A sum of squares for two coupled anharmonic coordinates

A particle in two dimensions has H = −∇² + V with V = 4x⁴ + 4x²y² + y² (ħ²/2m = 1). E₀ is its lowest energy. Enclose E₀ between a sum of squares and a Gaussian.

Bounds are rounded outwards (lower ones down, upper ones up). Gaps and percentages come from the rounded numbers as printed.

For any real vector field W, H = ΣAᵢ†Aᵢ + U with Aᵢ = ∂ᵢ + Wᵢ and U = V + div W − |W|². So E₀ ≥ min U.

W = (x, y) has div W = 2 and |W|² = x² + y², so
  U = 4x⁴ + 4x²y² − x² + 2
    = 4(x² − 1/8)² + 4x²y² + 31/16
and E₀ ≥ 31/16 > 1.937.

W = (3x/2, y) has div W = 5/2 and |W|² = 9x²/4 + y², so
  U = 4x⁴ + 4x²y² − 9x²/4 + 5/2
    = 4(x² − 9/32)² + 4x²y² + 559/256
and E₀ ≥ 559/256 > 2.183.

Upper bound. Let ψ² be Gaussian with variances (α, β) and mean 0, so that its kinetic energy is 1/(4α) + 1/(4β). Here ⟨V⟩ = 12α² + 4αβ + β. With α = 1/5 and β = 2/5, E₀ ≤ (5/4 + 5/8) + (12/25 + 8/25 + 2/5) = 123/40 = 3.075.

So 2.183 ≤ E₀ ≤ 3.075, a gap of 29% of the zero-point energy. Numerically (uncertified) E₀ ≈ 3.0317. On the same scale the lower bounds 1.937 and 2.183 miss it by 36% and 28%, and the upper by 1.4%.